How much do the electrons of U⁶⁺ repel?

The uranium ion U⁶⁺ has 86 electrons and a fixed nucleus, with H = Σᵢ(−½∇ᵢ² − 92/rᵢ) + W (continuum, nonrelativistic, atomic units), where W sums 1/rᵢⱼ over 3655 pairs. Bound ⟨W⟩ and ⟨Σ1/rᵢ⟩ in an exact ground state, of energy E.

Bounds are rounded outwards (lower ones down, upper ones up). The gap and percentages come from the printed numbers.

The Hartree–Fock determinant [Xe] 4f¹⁴ 5d¹⁰ 6s² 6p⁶ ¹S gives E ≤ −25657. So for any number t, a lower bound L on H + tW gives, in the ground state, t⟨W⟩ ≥ L − E ≥ L + 25657. Smearing the 86 electrons to Gaussians of width s lowers their repulsion, and their difference from a screening charge (charges q shaped like exp(−r²/a²)) has a positive Coulomb energy. Dropping that square gives Onsager's inequality W ≥ Σᵢu(rᵢ) − D, with u(r) = maxₛ[Σq erf(r/√(a² + s²))/r − 1/(√(2π)s)] and D = ΣΣqq′/√(π(a² + a′²)). That leaves independent electrons, whose lowest levels we add up. At t = 0, (q, a) = (3.8, 0.023), (15, 0.085), (36.9, 0.26), (29.2, 0.8) gives D ≤ 9656.86 (the unrounded sum of self-energies near 250, 1056, 2089, 425 and cross terms near 730, 606, 156, 2283, 614, 1445). At a few radii, with one term for each Gaussian and the smeared electron's self-energy last, adding the terms as rounded:

r | best s | u(r) | screened charge 92 − ru
0.01 | 0.012 | 157 + 196 + 160 + 41 − 33 = 521 | 86.8
0.03 | 0.017 | 109 + 188 + 159 + 41 − 23 = 474 | 77.8
0.1 | 0.035 | 38.0 + 131.4 + 151.3 + 40.9 − 11.4 = 350.2 | 57.0
0.3 | 0.084 | 12.7 + 50.0 + 108.2 + 39.1 − 4.7 = 205.3 | 30.4
1 | 0.30 | 3.80 + 15.00 + 36.89 + 26.34 − 1.33 = 80.70 | 11.3
3 | 1.2 | 1.27 + 5.00 + 12.29 + 9.70 − 0.33 = 27.93 | 8.2

Lower bounds on the filled levels of −½∇² − 92/r + u are 1s² −3725.67, 2s² −654.25, 2p⁶ −634.96, 3s² −169.16, 3p⁶ −159.29, 3d¹⁰ −140.43, 4s² −45.98, 4p⁶ −41.34, 4d¹⁰ −32.56, 4f¹⁴ −20.33, 5s² −12.82, 5p⁶ −10.96, 5d¹⁰ −7.64, 6s² −4.36, 6p⁶ −3.77, so E ≥ −16417.32 − 9656.86 ≥ −26075. That gap, 418 or 1.6% of the upper bound's size, gets divided by t, so t can't be small, while a large t distorts the atom.

The ground state's kinetic energy is |E| (virial theorem), so rescaling it gives the sharper 2|E| − t⟨W⟩ ≤ 2√(|E||L|). As |E| − √(|E||L|) grows with |E| here, 25657 may stand for |E|. The table shows both versions.

t | L | ⟨W⟩, plain | ⟨W⟩, rescaled
−1 | −38258 | ≤ 12601 | ≤ 11347
−0.7 | −34023 | ≤ 11952 | ≤ 11110
−0.5 | −31465 | ≤ 11616 | ≤ 11024
−0.3 | −29129 | ≤ 11574 | ≤ 11207
−0.2 | −28047 | ≤ 11950 | ≤ 11684
−0.15 | −27529 | ≤ 12480 | ≤ 12261
−0.07 | −26733 | ≤ 15372 | ≤ 15214
0.07 | −25455 | ≥ 2885 | ≥ 2891
0.15 | −24791 | ≥ 5773 | ≥ 5822
0.2 | −24404 | ≥ 6265 | ≥ 6343
0.3 | −23693 | ≥ 6546 | ≥ 6676
0.5 | −22544 | ≥ 6226 | ≥ 6427
0.7 | −21577 | ≥ 5828 | ≥ 6080

At t = −0.5, with u and D multiplied by 0.5, (q, a) = (2.5, 0.018), (9.9, 0.06), (31, 0.16), (42.6, 0.4) gives 0.5D ≤ 6473.70 (the unrounded sum of self-energies near 69.3, 326, 1198, 905 and cross terms near 223, 272, 150, 1013, 588, 1729) and, per electron, the lower bounds 1s² −3936.90, 2s² −819.07, 2p⁶ −808.27, 3s² −289.88, 3p⁶ −283.71, 3d¹⁰ −271.92, 4s² −132.74, 4p⁶ −129.34, 4d¹⁰ −122.84, 4f¹⁴ −113.72, 5s² −73.49, 5p⁶ −71.65, 5d¹⁰ −68.17, 5f⁸ −63.45, so H + tW ≥ −24990.96 − 6473.70 ≥ −31465. Hence ⟨W⟩ ≤ 2(25657 − √(25657 × 31465))/(−0.5) ≤ 11024.

At t = 0.3, with u and D multiplied by 1.3, (q, a) = (4.5, 0.026), (17.4, 0.1), (35.6, 0.34), (14.4, 1.2) gives 1.3D ≤ 9348.96 (the unrounded sum of self-energies near 404, 1570, 1933, 89.6 and cross terms near 1112, 689, 79.2, 2564, 305, 603) and, per electron, the lower bounds 1s² −3647.77, 2s² −599.11, 2p⁶ −575.48, 3s² −135.82, 3p⁶ −124.44, 3d¹⁰ −102.73, 4s² −26.43, 4p⁶ −21.68, 4d¹⁰ −12.93, 5s² −3.21, 5p⁶ −1.81, 4f¹⁴ −1.58, 18 at the edge of the continuum −0.01, so H + tW ≥ −14344.04 − 9348.96 ≥ −23693. Hence ⟨W⟩ ≥ 2(25657 − √(25657 × 23693))/0.3 ≥ 6676.

So 6676 ≤ ⟨W⟩ ≤ 11024, around the determinant's 9312. The width is 47% of that value and 10 times the energy gap, and rescaling removed 14% of the plain interval. The virial theorem also gives 92⟨Σ1/rᵢ⟩ = ⟨W⟩ + 2|E|, so ⟨Σ1/rᵢ⟩ is between (6676 + 51314)/92 ≥ 630 and (11024 + 52150)/92 ≤ 687. The determinant has 2 × 91.4 + 2 × 21.7 + 6 × 21.7 + 2 × 8.6 + 6 × 8.5 + 10 × 8.5 + 2 × 3.9 + 6 × 3.8 + 10 × 3.6 + 14 × 3.4 + 2 × 1.8 + 6 × 1.7 + 10 × 1.5 + 2 × 0.8 + 6 × 0.8 ≈ 659, subshell by subshell. The ratio of repulsion to nuclear attraction, ⟨W⟩/(⟨W⟩ + 2|E|), lies between 0.113 and 0.177.